Casimir bounds for Mn₈ as a pair of butterflies linked at the wing tips

All 8 sites are Mn³⁺ (s = 2). H = Σ J Sᵢ·Sⱼ over 12 bonds (model values, cm⁻¹):
J = 6 on 1–3, 1–4, 2–3, 2–4, 5–7, 5–8, 6–7, 6–8
J = 4 on 1–2, 3–7, 4–8, 5–6
Bound E₀, the lowest of its 390,625 energies, by splitting H into solvable pieces.

Bounds are rounded outwards (lower ones down, upper ones up). Gaps, the slack and its shares come from the printed numbers.

If H is a sum of pieces, E₀ is at least the sum of their lowest eigenvalues. S(A) sums the spins on the sites A, so S(A)² = Σ s(s+1) + 2Σ Sᵢ·Sⱼ. Two such spins of sizes a and b, coupled to c (written a ⊗ b → c), have S(A)·S(B) = [c(c+1) − a(a+1) − b(b+1)]/2. Images are under the 16 symmetries generated by (3 4)(7 8), (5 6), (1 2) and (1 5)(2 6)(3 7)(4 8).

Minimizing each bond, E₀ ≥ −4×4×2×(2 + 1) − 8×6×2×(2 + 1) = −384. That would need S₁·S(2,3,4) = −3×6 = −18, below its minimum −14.

A star is a site with some of its neighbours. A linear program shares the couplings among stars:
  2 S₁·S(2,3,4) ≥ −2×2×(6 + 1) = −28; likewise S₂·S(1,3,4), S₅·S(6,7,8) and S₆·S(5,7,8)
  2 S₃·S(1,2,7) ≥ −2×2×(6 + 1) = −28; likewise S₄·S(1,2,8), S₇·S(3,5,6) and S₈·S(4,5,6)
  2 S₁·S(3,4) ≥ −2×2×(4 + 1) = −20; likewise S₂·S(3,4), S₅·S(7,8) and S₆·S(7,8)
Pairs in several pieces get their full J: 2×2 = 4 on 1–2, 3–7; 3×2 = 6 on 1–3 (and pairs equivalent by symmetry). So E₀ ≥ −4×28 − 4×28 − 4×20 = −304. No weights do better: ⟨Sᵢ·Sⱼ⟩ = −4 on 1–2, 3–7, 4–8, 5–6; −5 on 1–3, 1–4, 2–3, 2–4, 5–7, 5–8, 6–7, 6–8 obeys all such inequalities at this energy. But it makes S(1,2,3)² = 18 + 2×(−4 − 2×5) = −10, below its minimum 0.

Adding triangles:
  2 S₃·S(1,2,7) ≥ −2×2×(6 + 1) = −28; likewise S₄·S(1,2,8), S₇·S(3,5,6) and S₈·S(4,5,6)
  2 S₁·S(3,4) ≥ −2×2×(4 + 1) = −20; likewise S₂·S(3,4), S₅·S(7,8) and S₆·S(7,8)
  S(1,2,3)² ≥ 0; likewise S(1,2,4)², S(5,6,7)² and S(5,6,8)²
Pairs in several pieces get their full J: 2×2 = 4 on 1–2, 3–7; 3×2 = 6 on 1–3 (and pairs equivalent by symmetry). Subtract the squares' s(s+1) terms, 12×6 = 72. So E₀ ≥ −4×28 − 4×20 − 72 = −264. Bicliques such as S(1,2)·S(3,4) gain nothing.

S(A)², S(B)² and S(A)·S(B) commute, so mixed pieces are solvable too, bonded or not:
  2 S₃·S(1,2,7) ≥ −2×2×(6 + 1) = −28; likewise S₄·S(1,2,8), S₇·S(3,5,6) and S₈·S(4,5,6)
  4 S₃·S(1,2) + S(1,2)² is least at 2 ⊗ 4 → 2: 4×(−10) + 20 = −20 [4 images]
Pairs in several pieces get their full J: 2×2 = 4 on 1–2, 3–7; 4 + 2 = 6 on 1–3 (and pairs equivalent by symmetry). Subtract the squares' s(s+1) terms, 8×6 = 48. So E₀ ≥ −4×28 − 4×20 − 48 = −240.

Any state's mean energy bounds E₀ from above. A collinear state with 3, 4, 5, 6 down frustrates 1–2, 5–6 and gives −8×24 − 2×16 + 2×16 = −192. In a coupled state Sᵢ acts as gᵢS(A) (projection theorem), with g = 1 at first. Joining A to B adds the energy K times the product S(A)·S(B), where K = Σ J gᵢgⱼ over the bonds between them:
  Align S(1,2,8) to 6: g = 1/3, inner bonds 4×4 = 16.
  Align S(3,5,6) to 6: g = 1/3, inner bonds 4×4 = 16.
  S(3,5,6) with S₇, 6 ⊗ 2 → 4: product (20 − 42 − 6)/2 = −14, K = 4×(1/3) + 2×6×(1/3) = 16/3, energy −224/3; g scales by (42 − 14)/20 = 7/5 and −2/5.
  S(1,2,8) with S₄, 6 ⊗ 2 → 4: product (20 − 42 − 6)/2 = −14, K = 2×6×(1/3) + 4×(1/3) = 16/3, energy −224/3; g scales by (42 − 14)/20 = 7/5 and −2/5.
  S(1,2,4,8) with S(3,5,6,7), 4 ⊗ 4 → 0: product (0 − 20 − 20)/2 = −20, K = 4×6×(7/15)×(7/15) = 392/75, energy −1568/15.
So E₀ ≤ 2×16 − 2×224/3 − 1568/15 = −3328/15, with S = 0.

method | certified E₀ | relative gap to −230.41
12 bonds | ≥ −384.00 | 67%
+ 32 stars | ≥ −304.00 | 32%
+ 4 triangles | ≥ −264.00 | 15%
+ 2 bicliques | ≥ −264.00 | 15%
8 pieces as above | ≥ −240.00 | 4.2%
SDP, ⟨O†O⟩ ≥ 0 for O linear in the spins (7 moments, <0.1 s) | ≥ −288.01 | 25%
SDP, O quadratic (67 moments, 0.1 s) | ≥ −230.89 | 0.21%
collinear | ≤ −192.00 | 17%
coupled | ≤ −221.86 | 3.7%
matrix-product state (24 multiplets kept, S = 0, 1 s) | ≤ −230.41 | 0

Uncertified ⟨Sᵢ·Sⱼ⟩, averaged over images, in the matrix-product state (coupled state in brackets): 4.00 (4.00) on 1–2, −4.82 (−4.51) on 1–3, −3.89 (−4.67) on 3–7. The last split's slack, −230.41 + 240 = 9.59, divides among its pieces by how far their means in that state (from unrounded correlations) exceed their minima:
piece | mean | minimum | share with images
4 S₃·S(1,2) + S(1,2)² | −18.55 | −20 | 60%
2 S₃·S(1,2,7) | −27.05 | −28 | 40%